Is there a gap in a four-state chain with the moves 03 ↔ 30 and 22 ↔ 31?

Each site of an infinite chain has the states |0⟩, |1⟩, |2⟩, |3⟩, and H = Σhᵢ, where hᵢ acts on 2 consecutive sites as P₁ + P₂ + P₃, with orthogonal projectors on
P₁: |03⟩ − 3|30⟩
P₂: 2|22⟩ − |31⟩
P₃: the span of |10⟩, |11⟩, |21⟩
Bound Δ, the infimum of the positive spectrum over all finite defects and domain walls between zero-energy states.

All bounds are rounded outwards (lower ones down, upper ones up). The percentage width comes from the printed bounds, as does the percentage after “at least”, which is rounded down.

The moves conserve the counts 2N(1) + N(2) and N(1) − N(3). Up to period 3, the repeating patterns on which no term acts are 0, 3, 02, 23, 002, 012 and 233.

Upper bounds. H maps a finite defect in such patterns only to other shapes and positions of it, and any positive level among these is at least Δ (z is the Bloch phase per step, tried at ±1). A search of hundreds of defects for low levels gave these examples:
- …000 3 000… only hops, in steps of 1. On it 10H = 10 − 3z − 3z⁻¹. At z = 1 this is 2/5.
- …333 12 000…, …333 222 000… and …333 231 000… form a closed class, which stays in place. On it 5H = [[1,−2,0], [−2,8,−2], [0,−2,6]]. Here the lowest level is (5 − √21)/5 ≤ 0.08349.
- …0202 22 000…, …0202 31 000…, …2020 312 000… and …0202 3012 000… form a closed class, which stays in place. On it 10H = [[16,−4,−4,0], [−4,12,0,0], [−4,0,3,−3], [0,0,−3,9]]. Here the lowest level is at most 0.07517, a root of 250x⁴ − 1000x³ + 1285x² − 570x + 36.
- …000 2220 333… reaches more than 1000 shapes. Keeping 3, 10, 40, 200, 1000 of them, always adding the narrowest neighbour (widths up to 4, 6, 10, 21, 46), and minimizing ⟨H²⟩/⟨H⟩, which ignores zero modes, gives Δ ≤ 0.893, 0.203, 0.0719, 0.0718, 0.0718.

On 3 sites, h₁+h₂ splits the strings on which it acts into connected classes:
003 030 300 (and 1 more with this spectrum): [[1,−3,0], [−3,10,−3], [0,−3,9]]/10, eigenvalues 0, 7/10, 13/10
010 (and 11 more with this spectrum): 1
022 031 301: [[8,−4,0], [−4,3,−3], [0,−3,9]]/10, characteristic polynomial x(50x² − 100x + 49), eigenvalues 0, (10 − √2)/10, (10 + √2)/10
032 302 (and 4 more with this spectrum): [[1,−3], [−3,9]]/10, eigenvalues 0, 1
103 130: [[11,−3], [−3,9]]/10, characteristic polynomial 10x² − 20x + 9, eigenvalues (10 − √10)/10, (10 + √10)/10
110 (and 3 more with this spectrum): 2
220 310: [[4,−2], [−2,6]]/5, characteristic polynomial 5x² − 10x + 4, eigenvalues (5 − √5)/5, (5 + √5)/5
221 311: [[9,−2], [−2,6]]/5, eigenvalues 1, 2
222 231 312: [[8,−2,−2], [−2,1,0], [−2,0,1]]/5, eigenvalues 0, 1/5, 9/5

Lower bounds. Let εₘ be the least nonzero level of m consecutive terms with open ends. Terms more than 1 apart commute, so their products are ≥ 0, and ‖h‖ ≤ 1. Squaring the block and adding its translates, as Knabe did, then gives Δ ≥ (mεₘ − 1)/(m − 1), which no length below makes positive. More flexibly, a semidefinite program makes Σᵢⱼhᵢhⱼ/(m − |i − j|) − γΣhᵢ/m + Y⊗1 − 1⊗Y ≥ 0 on the block, where Y acts on the excited states of m − 1 terms, within each class of strings that they connect. Over all translates Y cancels and only distant products are missing, so H² ≥ γH and Δ ≥ γ.
m | largest matrix | εₘ ≥ | in the class of | unknowns in Y | γ | seconds
2 | 3 | 1/5 | 222 | 5 | fails (≈ −0.60) | 0.03
3 | 6 | 0.0834 | 2220 | 42 | fails (≈ −0.038) | 0.09
4 | 10 | 0.0751 | 02220 | 269 | 0.0484 | 2
5 | 20 | 0.0733 | 022203 | 1543 | 0.0596 | 9

What mattered at m = 5. Each version of that inequality is limited by a worst block state (uncertified), whose products at distance 0, 1, … add up to about the best γ, in units of its energy. With Y = 0 it has <1, 1, 39, 49, 11% of its energy on successive terms, whereas Y forces equal shares.
version | % of its energy in the leading parts of h | products by distance | γ
Y = 0 | P₂: 87, P₃: 12, P₁: 1 | 1.000, −1.157, ≈0, ≈0, ≈0 | none
no products beyond distance 1 | P₂: 100 | 1.000, −1.190 | none
full | P₂: 100 | 1.0000, −1.0705, 0.1302, ≈0, ≈0 | 0.0596

So 0.0596 ≤ Δ ≤ 0.0718, a width of 17% of the upper bound. The level ε₅ exceeds Δ by at least 2.0%.